What an optimal T2′ certificate looks like

Example 1: ZnPH₃ with its Zn–P bond stretched to 5.65 Å (singlet), in 6-31G

ZnPH₃, with its Zn–P bond stretched from 2.23 to 5.65 Å. Its nuclei are fixed at these points, in Å:
Zn 0 −2.162 0
P 0 3.488 0
H3 0.621 4.177 1.076
H4 0.621 4.177 −1.076
H5 −1.242 4.177 0
We keep 20 electrons in 32 localized RHF/6-31G orbitals, and freeze 28 core electrons. Filled in Hartree–Fock: 1 = dxy(Zn), 2 = dyz(Zn), 3 = dz²(Zn), 4 = dxz(Zn), 5 = dx²−y²(Zn), 6 = s(Zn), 7 = sp(P), 8 = σ(P–H3), 9 = σ(P–H4), 10 = σ(P–H5). Empty: 11 = px(Zn), 12 = pz(Zn), 13 = py(Zn), 14 = σ*(P–H3), 15 = σ*(P–H4), 16 = σ*(P–H5). Outer (empty, and beyond the valence shells): 17–25 = s, px, py, pz, dxy, dyz, dz², dxz, dx²−y² on Zn; 26–29 = s, px, py, pz on P; 30 = s on H3; 31 = s on H4; 32 = s on H5.

H is the Hamiltonian in these orbitals, defined by its integrals rounded to doubles, and E₀ is its lowest singlet energy, in this finite basis and not the continuum. Energies are in millihartree, measured from the Hartree–Fock energy, rounded to −2119.87775 hartree. Hartree–Fock means the solution that our iterations reach, which need not be the lowest. Bounds are proved, rounding errors included, and other numbers are only computed. The bounds are rounded outwards, and the windows between them come from the printed numbers. A solve can stop short of its optimum, usually by under 0.1 millihartree, so two solves of the same program can differ slightly.

A lower bound L comes from a semidefinite program that writes H − L as a sum of squares, plus terms that vanish at this electron number and spin. The P, Q and G conditions supply the squares O†O in which O is a sum of terms a_p a_q (P), of terms a†_p a†_q (Q), or of terms a†_p a_q and a constant (G). The T2′ condition supplies (C + u)†(C + u) + (C + v)(C + v)†, whose three-body parts cancel. Here C is a sum of cubic terms a†_p a_q a_r, and u and v are sums of single annihilators. We use the doublet part of T2′, in which C has spin ½ and is a sum of terms E_pq a_r, where E_pq = a†_p↑ a_q↑ + a†_p↓ a_q↓. The dual program minimizes the energy over one- and two-electron density matrices that give the vanishing terms a zero mean and no allowed square a negative one. No real state need have these relaxed density matrices. A square's mean is a quadratic form in its coefficients, so each condition says that this form's matrix has no negative eigenvalue. To write it, we normal-order the terms with respect to Hartree–Fock, and count distinct products of spin-orbital operators as orthonormal.

An upper bound comes from a trial state, for which we try two or more choices of orbitals and starting point, suggested by a rough solve with T2′, and keep the most promising. Apart from the bound, we compute the state's second-order perturbation correction, from a random sample of its terms if there are too many to sum. After the rough solve, each solve starts near the trial state's density matrices or from an earlier solution, so a relaxed value that hardly affects the lower bound can stay too close to the trial state's.

A selected-CI trial state of about 500,000 determinants in localized orbitals gives E₀ ≤ −280.8, and second-order perturbation theory would lower its energy by 1.1. P, Q and G give E₀ ≥ −320.1, so the window between the bounds is 39.3 wide. Adding T2′ gives E₀ ≥ −283.0, a window of 2.2.

Where the energy is. The pair energy of two occupied orbitals is the mean of the terms of H that move an electron from each into the empty orbitals.
pair (a selection) | in the trial state | relaxed, with P, Q and G | relaxed, with T2′ too
1,2: dxy(Zn), dyz(Zn) | −12.3 | −12.4 | −12.4
1,5: dxy(Zn), dx²−y²(Zn) | −15.6 | −17.9 | −15.8
2,3: dyz(Zn), dz²(Zn) | −14.0 | −15.2 | −14.1
2,5: dyz(Zn), dx²−y²(Zn) | −12.9 | −13.4 | −13.0
3,4: dz²(Zn), dxz(Zn) | −15.1 | −17.0 | −15.2
4,5: dxz(Zn), dx²−y²(Zn) | −11.8 | −11.6 | −11.9
6,6: s(Zn), s(Zn) | −28.6 | −30.6 | −28.8
7,7: sp(P), sp(P) | −8.7 | −12.3 | −8.9
9,9: σ(P–H4), σ(P–H4) | −17.5 | −20.2 | −17.6

Where the slack is. The certificate isn't unique, since a conserved quantity such as N̂ times an annihilator can be moved between C and u and v. We move all of those out of C, which makes its coefficients traceless. A block's weight is the sum of its squared coefficients, its rank counts its orthogonal squares that weigh over 1 millihartree, and its slack is the mean of its squares in the trial state. The slacks add up to the window, apart from rounding. A spin multiplet of squares counts once in the rank, and in full in the weight. With T2′, the ranks can depend on how many squares our solver starts with, and need not be what the optimum requires. With P, Q and G alone:
block | rank | weight | slack
singlet P | 166 | 13000 | 4.87
triplet P | 145 | 41000 | 5.65
singlet Q | 23 | 3100 | 2.75
triplet Q | 11 | 2800 | 0.76
singlet G | 166 | 33000 | 18.60
triplet G | 111 | 16000 | 6.53
With T2′:
block | rank | weight | slack
singlet P | 78 | 5400 | 0.06
triplet P | 59 | 4800 | 0.02
singlet Q | 11 | 630 | 0.04
triplet Q | 0 | 2.1 | 0.00
singlet G | 27 | 2600 | 0.25
triplet G | 27 | 4300 | 0.03
T2′ | 35 | 47000 | 1.66

Dressed annihilators. The Hartree–Fock state is annihilated by a_s if s is empty and by a†_s if s is filled. So call a_s the leading term of s, in u if s is empty and in v if it is filled. Let Z be the Gram matrix of the T2′ squares' coefficients, shared equally between the two spins, and let W be its block on the leading terms. Column s of Z W⁻¹ defines a square τ_s with the coefficient 1 on the leading term of s and 0 on the other leading terms. With no repulsion, W could be f − μ on the empty orbitals and μ − f on the filled ones, for the Fock matrix f and a Fermi level μ. The table compares them, for the valence orbitals and one outer orbital of each type. It then gives, in thousandths, the trial state's mean of the leading term's square alone (n_s or 1 − n_s, for one spin), its mean of τ_s, and the mean of τ_s at the relaxed density matrices of P, Q and G, where a negative value is a violation. We start the solver with each W_ss near |f_ss − μ|. We stop it once the bound has settled, so a W_ss that hardly affects the bound can still be well off its optimal value.
orbital (a selection) | f_ss | W_ss | leading term alone | τ_s | τ_s, relaxed
1 dxy(Zn) | −719 | 221 | 5.3 | 0.10 | −1.0
2 dyz(Zn) | −719 | 221 | 5.3 | 0.10 | −1.0
3 dz²(Zn) | −719 | 221 | 5.3 | 0.10 | −1.0
4 dxz(Zn) | −719 | 221 | 5.3 | 0.10 | −1.0
5 dx²−y²(Zn) | −719 | 221 | 5.3 | 0.10 | −1.0
6 s(Zn) | −276 | 104 | 59.9 | 0.16 | −3.9
7 sp(P) | −455 | 201 | 13.2 | 0.27 | −2.5
8 σ(P–H3) | −620 | 374 | 15.8 | 0.12 | −5.5
9 σ(P–H4) | −620 | 374 | 15.8 | 0.12 | −5.5
10 σ(P–H5) | −620 | 374 | 15.8 | 0.12 | −5.5
11 px(Zn) | 101 | 62 | 19.3 | 0.25 | −1.9
12 pz(Zn) | 101 | 62 | 19.3 | 0.24 | −1.8
13 py(Zn) | 104 | 66 | 19.0 | 0.23 | −2.4
14 σ*(P–H3) | 365 | 289 | 15.6 | 0.11 | −4.6
15 σ*(P–H4) | 365 | 289 | 15.6 | 0.11 | −4.6
16 σ*(P–H5) | 365 | 289 | 15.6 | 0.11 | −4.6
17 outer s(Zn) | 244 | 213 | 2.1 | 0.07 | −0.3
18 outer px(Zn) | 320 | 188 | 1.6 | 0.07 | −0.8
21 outer dxy(Zn) | 2512 | 2248 | 4.5 | 0.02 | −0.6
26 outer s(P) | 506 | 429 | 2.1 | 0.04 | −0.1
27 outer px(P) | 425 | 361 | 1.7 | 0.05 | −0.4
30 outer s(H3) | 983 | 844 | 1.2 | 0.02 | 0.0

Off the diagonal:
orbitals (a selection) | f_st | W_st
7,10 (occupied) | −107 | 97
8,10 (occupied) | −88 | 77
16,32 (empty) | 319 | 273
16,27 (empty) | 120 | 99
15,29 (empty) | 104 | 85
12,20 (empty) | −95 | −64

Double excitations. If the state has the amplitude t on the excitation i↑ j↓ → a↑ b↓, then to first order τ_a needs the term −t E_bj a_i and τ_i the term t E_jb a_a, in order to vanish on it. First-order perturbation theory with the diagonal of f gives t = −(ai|bj)/Δ, where Δ = f_aa + f_bb − f_ii − f_jj. The trial state's counterpart is ⟨a†_a↑ a†_b↓ a_j↓ a_i↑⟩.
i,j → a,b (a selection) | (ai|bj) | Δ | first-order t | trial state | coefficient in τ_a | in τ_i
1,3 → 21,23: dxy(Zn), dz²(Zn) → outer dxy(Zn), outer dz²(Zn) | 152 | 6462 | −0.024 | −0.021 | 0.021 | −0.023
1,5 → 21,25: dxy(Zn), dx²−y²(Zn) → outer dxy(Zn), outer dx²−y²(Zn) | 170 | 6462 | −0.026 | −0.024 | 0.025 | −0.027
2,3 → 22,23: dyz(Zn), dz²(Zn) → outer dyz(Zn), outer dz²(Zn) | 164 | 6462 | −0.025 | −0.023 | 0.024 | −0.026
2,4 → 22,24: dyz(Zn), dxz(Zn) → outer dyz(Zn), outer dxz(Zn) | 158 | 6462 | −0.024 | −0.022 | 0.022 | −0.024
3,3 → 23,23: dz²(Zn), dz²(Zn) → outer dz²(Zn), outer dz²(Zn) | 191 | 6462 | −0.030 | −0.029 | 0.029 | −0.031
3,4 → 23,24: dz²(Zn), dxz(Zn) → outer dz²(Zn), outer dxz(Zn) | 167 | 6462 | −0.026 | −0.024 | 0.024 | −0.026
3,5 → 23,25: dz²(Zn), dx²−y²(Zn) → outer dz²(Zn), outer dx²−y²(Zn) | 150 | 6462 | −0.023 | −0.020 | 0.021 | −0.023
3,6 → 12,12: dz²(Zn), s(Zn) → pz(Zn), pz(Zn) | 10 | 1197 | −0.008 | −0.015 | 0.023 | −0.015
4,4 → 24,24: dxz(Zn), dxz(Zn) → outer dxz(Zn), outer dxz(Zn) | 195 | 6462 | −0.030 | −0.029 | 0.029 | −0.032
4,5 → 24,25: dxz(Zn), dx²−y²(Zn) → outer dxz(Zn), outer dx²−y²(Zn) | 156 | 6462 | −0.024 | −0.021 | 0.022 | −0.024
5,6 → 13,13: dx²−y²(Zn), s(Zn) → py(Zn), py(Zn) | −9 | 1203 | 0.007 | 0.014 | −0.021 | 0.014
6,4 → 11,12: s(Zn), dxz(Zn) → px(Zn), pz(Zn) | 9 | 1197 | −0.008 | −0.013 | 0.017 | −0.006
6,6 → 11,11: s(Zn), s(Zn) → px(Zn), px(Zn) | 61 | 754 | −0.081 | −0.125 | 0.186 | −0.092
6,6 → 11,18: s(Zn), s(Zn) → px(Zn), outer px(Zn) | −25 | 973 | 0.026 | 0.025 | 0.024 | 0.015
6,6 → 13,13: s(Zn), s(Zn) → py(Zn), py(Zn) | 61 | 760 | −0.080 | −0.124 | 0.169 | −0.092
6,6 → 17,17: s(Zn), s(Zn) → outer s(Zn), outer s(Zn) | 36 | 1040 | −0.035 | −0.038 | 0.037 | −0.029
7,7 → 16,16: sp(P), sp(P) → σ*(P–H5), σ*(P–H5) | 36 | 1640 | −0.022 | −0.032 | 0.030 | −0.043
7,7 → 26,26: sp(P), sp(P) → outer s(P), outer s(P) | 30 | 1922 | −0.016 | −0.020 | 0.020 | −0.010
7,7 → 26,28: sp(P), sp(P) → outer s(P), outer py(P) | −28 | 1882 | 0.015 | 0.020 | −0.022 | 0.004
7,7 → 28,28: sp(P), sp(P) → outer py(P), outer py(P) | 50 | 1842 | −0.027 | −0.036 | 0.037 | −0.026
7,10 → 16,16: sp(P), σ(P–H5) → σ*(P–H5), σ*(P–H5) | −11 | 1805 | 0.006 | 0.021 | −0.019 | 0.025
8,7 → 14,28: σ(P–H3), sp(P) → σ*(P–H3), outer py(P) | 24 | 1906 | −0.013 | −0.015 | 0.013 | −0.015
8,8 → 14,14: σ(P–H3), σ(P–H3) → σ*(P–H3), σ*(P–H3) | 134 | 1970 | −0.068 | −0.100 | 0.085 | −0.097
10,10 → 32,32: σ(P–H5), σ(P–H5) → outer s(H5), outer s(H5) | 74 | 3206 | −0.023 | −0.024 | 0.025 | −0.016

Other terms. These are the largest coefficients of E_pq a_r in some of the τ_s. Before each we give the integral (sr|pq), to which its product with a†_s contributes.

τ_5, led by dx²−y²(Zn):
p,q,r | (sr|pq) | coefficient
5,5,5: dx²−y²(Zn), dx²−y²(Zn), dx²−y²(Zn) | 1146 | −0.20
1,1,5: dxy(Zn), dxy(Zn), dx²−y²(Zn) | 1096 | −0.18
2,2,5: dyz(Zn), dyz(Zn), dx²−y²(Zn) | 1064 | −0.15
25,25,5: outer dx²−y²(Zn), outer dx²−y²(Zn), dx²−y²(Zn) | 885 | −0.15
4,4,5: dxz(Zn), dxz(Zn), dx²−y²(Zn) | 1051 | −0.14
21,21,5: outer dxy(Zn), outer dxy(Zn), dx²−y²(Zn) | 857 | −0.14
3,3,5: dz²(Zn), dz²(Zn), dx²−y²(Zn) | 1044 | −0.14
10,10,5: σ(P–H5), σ(P–H5), dx²−y²(Zn) | 85 | 0.13

τ_13, led by py(Zn):
p,q,r | (sr|pq) | coefficient
13,13,13: py(Zn), py(Zn), py(Zn) | 278 | 0.20
13,6,6: py(Zn), s(Zn), s(Zn) | 61 | 0.17
25,5,19: outer dx²−y²(Zn), dx²−y²(Zn), outer py(Zn) | 8 | 0.16
21,1,19: outer dxy(Zn), dxy(Zn), outer py(Zn) | 9 | 0.16
22,2,19: outer dyz(Zn), dyz(Zn), outer py(Zn) | 9 | 0.16
19,13,13: outer py(Zn), py(Zn), py(Zn) | −55 | 0.16
23,3,19: outer dz²(Zn), dz²(Zn), outer py(Zn) | 11 | 0.13
24,4,19: outer dxz(Zn), dxz(Zn), outer py(Zn) | 12 | 0.13

τ_24, led by outer dxz(Zn):
p,q,r | (sr|pq) | coefficient
4,4,4: dxz(Zn), dxz(Zn), dxz(Zn) | −294 | −0.03
3,3,4: dz²(Zn), dz²(Zn), dxz(Zn) | −276 | −0.03
1,1,4: dxy(Zn), dxy(Zn), dxz(Zn) | −266 | −0.03
2,2,4: dyz(Zn), dyz(Zn), dxz(Zn) | −266 | −0.03
5,5,4: dx²−y²(Zn), dx²−y²(Zn), dxz(Zn) | −264 | −0.03
24,4,4: outer dxz(Zn), dxz(Zn), dxz(Zn) | 195 | 0.03
18,18,4: outer px(Zn), outer px(Zn), dxz(Zn) | −11 | 0.02
20,20,4: outer pz(Zn), outer pz(Zn), dxz(Zn) | −11 | 0.02

How the squares rebuild H. The term a†_s↑ a†_p↓ a_q↓ a_r↑ has the coefficient (sr|pq) in H. The T2′ squares supply it through products of a cubic term with a single operator from u or v, which can carry any of the four indices, and through products of two cubic terms. Up to rounding, the parts in each row add up to the integral.
integral (a selection) | value | single s | single r | single p | single q | two cubic terms | P | Q and G
(1,3|1,3) | 51 | 6 | 6 | 6 | 6 | 0 | 0 | 25
(1,3|21,23) | 32 | 3 | 3 | 10 | 10 | 6 | 0 | 0
(3,5|3,5) | 51 | 6 | 6 | 6 | 6 | 0 | 0 | 26
(3,5|23,25) | 31 | 3 | 3 | 10 | 10 | 6 | 0 | 0
(3,23|3,23) | 191 | 7 | 67 | 7 | 67 | 10 | 1 | 34
(4,24|4,24) | 195 | 7 | 68 | 7 | 68 | 10 | 1 | 35
(7,9|7,15) | 22 | 7 | −3 | 9 | 6 | 2 | 0 | 0
(9,15|31,15) | −63 | −26 | −14 | −12 | −6 | 4 | −12 | 2
(9,31|15,31) | −77 | −13 | −31 | −1 | −28 | 3 | −6 | −1
(15,31|15,31) | 89 | 2 | 32 | 2 | 32 | −1 | 23 | 0
(26,28|26,28) | 53 | 0 | 3 | 0 | 3 | 14 | 32 | 0

Example 2: the molecule C₂H₇OP (SMILES CC(O)P) with its C1–C2 bond stretched to 2.40 Å, in 6-31G

The definitions and methods carry over from above, with every symbol now referring to this example.

The molecule C₂H₇OP (SMILES CC(O)P, with its heavy atoms numbered from the left), with its C1–C2 bond stretched from 1.53 to 2.40 Å. Its nuclei are fixed at these points, in Å:
C1 −0.358 1.663 −1.579
C2 0.471 −0.225 −0.352
O 0.018 −1.448 −0.879
P 0.055 −0.171 1.487
H5 0.084 2.583 −1.205
H6 −0.103 1.553 −2.632
H7 −1.443 1.733 −1.49
H8 1.564 −0.272 −0.43
H9 −0.948 −1.445 −0.887
H10 0.475 1.144 1.664
H11 −1.27 0.232 1.292
We keep 26 electrons in 46 delocalized RHF/6-31G orbitals, and freeze 16 core electrons. They are named by their main parts. Filled in Hartree–Fock: 1 = σ(C2–O) + sp(O) + σ(O–H9), 2 = σ(C1–H5) + σ(C2–P) + σ(C2–H8) − σ(O–H9) + sp(P) + σ(P–H10) + σ(P–H11), 3 = σ(C1–H5) + σ(C1–H6) + σ(C1–H7) − σ(C2–P), 4 = σ(C2–O) + σ(C2–H8) − σ(O–H9) − sp(P) − σ(P–H10) − σ(P–H11), 5 = σ(C2–O) − σ(C2–P) − σ(C2–H8) + sp(O) − σ(O–H9) + σ(P–H10) + σ(P–H11), 6 = σ(C2–O) − σ(C2–H8) − sp(O) − σ(P–H10), 7 = σ(C1–C2) − sp(O) − p(O), 8 = σ(C1–H5) − σ(C1–H7), 9 = σ(C1–H5) − σ(C1–H6) + σ(C1–H7), 10 = σ(P–H10) − σ(P–H11), 11 = σ(C2–P) − σ(C2–H8) + sp(O) − p(O) − σ(P–H11), 12 = σ(C1–C2) + p(O) − sp(P) + σ(P–H10), 13 = σ(C1–C2) + sp(P). Empty: 14 = σ*(C1–C2) − σ*(C2–P), 15 = σ*(C1–C2) + σ*(C2–P) + σ*(P–H10), 16 = σ*(C2–P) − σ*(P–H10) + σ*(P–H11), 17 = σ*(C2–O) + σ*(C2–P) − σ*(O–H9) − σ*(P–H10) − σ*(P–H11), 18 = σ*(C2–O) − σ*(O–H9) + σ*(P–H10) + σ*(P–H11), 19 = σ*(C2–O) − σ*(C2–H8) + σ*(O–H9), 20 = σ*(C1–H5) + σ*(C1–H6) + σ*(C1–H7) + σ*(C2–O) + σ*(C2–H8), 21 = σ*(C1–H5) − σ*(C1–H6) + σ*(C1–H7) − σ*(C2–O) − σ*(C2–H8) − σ*(O–H9), 22 = σ*(C1–H5) − σ*(C1–H7) − σ*(C2–H8), 23 = σ*(C1–H5) − σ*(C1–H6) + σ*(C2–O) + σ*(C2–H8). Outer (empty, and beyond the valence shells): 24–27 = s, px, py, pz on C1; 28–31 = s, px, py, pz on C2; 32–35 = s, px, py, pz on O; 36–39 = s, px, py, pz on P; 40 = s on H5; 41 = s on H6; 42 = s on H7; 43 = s on H8; 44 = s on H9; 45 = s on H10; 46 = s on H11.

Energies are in millihartree, measured from the Hartree–Fock energy, rounded to −495.11621 hartree.

A selected-CI trial state of about 1 million determinants in localized orbitals gives E₀ ≤ −433.0, and second-order perturbation theory would lower its energy by 16.1. P, Q and G give E₀ ≥ −590.4, so the window between the bounds is 157.4 wide. Adding T2′ gives E₀ ≥ −457.0, a window of 24.0.

Where the energy is.
pair (a selection) | in the trial state | relaxed, with P, Q and G | relaxed, with T2′ too
3,8 | −10.7 | −15.3 | −11.5
3,9 | −10.7 | −15.3 | −11.5
6,11 | −9.3 | −12.9 | −10.3
8,8 | −12.6 | −15.8 | −13.4
8,9 | −11.2 | −14.2 | −12.3
9,9 | −13.1 | −16.4 | −13.8
10,10 | −10.2 | −13.2 | −10.9
12,13 | −10.8 | −14.1 | −11.6
13,13 | −22.4 | −27.2 | −23.9

Where the slack is. With P, Q and G alone:
block | rank | weight | slack
singlet P | 492 | 23000 | 14.99
triplet P | 373 | 42000 | 12.36
singlet Q | 39 | 3300 | 11.17
triplet Q | 7 | 710 | 1.90
singlet G | 390 | 51000 | 90.72
triplet G | 232 | 24000 | 26.16
With T2′:
block | rank | weight | slack
singlet P | 149 | 9200 | 0.36
triplet P | 117 | 6000 | 0.02
singlet Q | 6 | 650 | 0.19
triplet Q | 0 | under 1 | 0.00
singlet G | 32 | 3800 | 3.11
triplet G | 15 | 390 | 0.01
T2′ | 50 | 65000 | 20.25

Dressed annihilators.
orbital (a selection) | f_ss | W_ss | leading term alone | τ_s | τ_s, relaxed
1 | −1391 | 977 | 7.2 | 0.35 | −4.7
2 | −958 | 620 | 10.0 | 0.65 | −8.7
3 | −920 | 589 | 10.5 | 0.61 | −7.6
4 | −825 | 514 | 11.5 | 0.74 | −9.1
5 | −642 | 329 | 16.3 | 1.09 | −10.3
6 | −623 | 313 | 15.2 | 1.10 | −10.6
7 | −576 | 253 | 14.9 | 1.45 | −10.6
8 | −556 | 266 | 15.1 | 0.87 | −7.6
9 | −555 | 265 | 14.9 | 0.84 | −7.4
10 | −518 | 260 | 16.6 | 1.03 | −9.4
11 | −448 | 158 | 21.0 | 1.85 | −9.0
12 | −415 | 151 | 22.6 | 1.75 | −10.8
13 | −316 | 80 | 67.5 | 3.86 | −0.3
14 | 130 | 62 | 76.5 | 4.42 | −22.4
15 | 298 | 214 | 21.2 | 1.46 | −10.9
16 | 327 | 259 | 17.0 | 1.15 | −9.1
17 | 455 | 342 | 13.5 | 0.86 | −7.3
18 | 492 | 381 | 11.9 | 0.70 | −6.1
19 | 578 | 440 | 12.3 | 0.66 | −5.1
20 | 595 | 476 | 10.5 | 0.46 | −3.7
21 | 629 | 488 | 12.1 | 0.59 | −4.8
22 | 643 | 514 | 11.0 | 0.54 | −3.9
23 | 646 | 511 | 11.4 | 0.56 | −4.2
24 | 1272 | 1132 | 0.9 | 0.14 | −0.5
25 | 810 | 703 | 1.9 | 0.27 | −0.9
32 | 1822 | 1623 | 2.7 | 0.19 | −0.8
33 | 1380 | 1207 | 2.6 | 0.22 | −1.0
36 | 636 | 573 | 1.8 | 0.28 | −0.5
37 | 445 | 403 | 1.5 | 0.29 | −0.5
40 | 881 | 770 | 1.3 | 0.16 | −0.1

Off the diagonal:
orbitals (a selection) | f_st | W_st
23,41 (empty) | −299 | −254
19,43 (empty) | −269 | −231
22,40 (empty) | 268 | 228
20,41 (empty) | 238 | 207

Double excitations.
i,j → a,b (a selection) | (ai|bj) | Δ | first-order t | trial state | coefficient in τ_a | in τ_i
3,3 → 20,20 | 59 | 3030 | −0.019 | −0.024 | 0.020 | −0.020
5,5 → 19,19 | 47 | 2440 | −0.019 | −0.023 | 0.024 | −0.023
6,6 → 19,19 | 57 | 2402 | −0.024 | −0.028 | 0.028 | −0.027
8,3 → 22,20 | 50 | 2714 | −0.018 | −0.022 | 0.022 | −0.018
8,8 → 22,22 | 97 | 2398 | −0.040 | −0.051 | 0.050 | −0.042
9,9 → 20,20 | 42 | 2300 | −0.018 | −0.023 | 0.022 | −0.021
9,9 → 23,23 | 89 | 2402 | −0.037 | −0.047 | 0.046 | −0.038
10,10 → 16,16 | 73 | 1690 | −0.043 | −0.057 | 0.055 | −0.057
11,11 → 14,14 | 24 | 1156 | −0.021 | −0.023 | 0.027 | −0.034
11,11 → 15,15 | 34 | 1492 | −0.023 | −0.028 | 0.030 | −0.026
12,12 → 14,14 | 30 | 1090 | −0.028 | −0.035 | 0.038 | −0.044
12,12 → 15,15 | 25 | 1426 | −0.018 | −0.024 | 0.024 | −0.028
12,12 → 16,16 | 38 | 1484 | −0.026 | −0.035 | 0.038 | −0.040
13,5 → 14,14 | −16 | 1218 | 0.013 | 0.024 | −0.019 | 0.028
13,7 → 14,14 | 22 | 1152 | −0.019 | −0.031 | 0.026 | −0.039
13,12 → 14,14 | 38 | 991 | −0.038 | −0.064 | 0.073 | −0.069
13,12 → 15,14 | 25 | 1159 | −0.022 | −0.029 | 0.033 | −0.036
13,13 → 14,14 | 96 | 892 | −0.108 | −0.173 | 0.219 | −0.205
13,13 → 15,14 | 28 | 1060 | −0.026 | −0.042 | 0.051 | −0.042
13,13 → 15,15 | 33 | 1228 | −0.027 | −0.032 | 0.044 | −0.030

Other terms.

τ_10:
p,q,r | (sr|pq) | coefficient
46,46,10 | 342 | −0.15
45,45,10 | 329 | −0.14
46,46,16 | 82 | −0.11
45,45,15 | −55 | 0.08
46,16,46 | 39 | −0.08
45,45,16 | 57 | −0.08
46,46,4 | 81 | −0.07
45,45,18 | −64 | 0.07

τ_11:
p,q,r | (sr|pq) | coefficient
43,43,19 | −63 | 0.11
43,43,6 | 57 | −0.10
43,19,43 | −27 | 0.09
35,35,6 | −111 | 0.08
39,39,15 | −31 | 0.08
46,46,10 | 45 | −0.08
43,19,19 | 16 | −0.08
36,36,15 | −24 | 0.07

τ_15:
p,q,r | (sr|pq) | coefficient
1,1,13 | −60 | −0.08
45,45,14 | −29 | −0.07
36,36,14 | −30 | −0.07
32,32,13 | −46 | −0.07
34,34,13 | −43 | −0.07
19,19,13 | −53 | −0.07
35,35,13 | −45 | −0.07
39,39,14 | −37 | −0.06

How the squares rebuild H.
integral (a selection) | value | single s | single r | single p | single q | two cubic terms | P | Q and G
(2,3|13,14) | 60 | 9 | 1 | 14 | 8 | 22 | 0 | 6
(2,4|17,18) | 81 | 15 | 10 | 7 | 10 | 33 | 0 | 6
(3,8|3,8) | 101 | 25 | 10 | 25 | 10 | 6 | 1 | 24
(3,9|3,9) | 101 | 25 | 10 | 25 | 10 | 6 | 1 | 25
(4,5|17,18) | 72 | 14 | 7 | 6 | 9 | 31 | 0 | 5
(8,22|8,22) | 97 | 12 | 26 | 12 | 26 | −2 | 9 | 14
(13,14|13,14) | 96 | 18 | 12 | 18 | 12 | 23 | 2 | 10
(13,14|21,23) | 64 | 15 | 9 | 1 | 7 | 25 | 0 | 7
(17,18|17,18) | 112 | 9 | 11 | 9 | 11 | 44 | 19 | 7
(20,21|20,21) | 95 | 6 | 6 | 6 | 6 | 39 | 28 | 4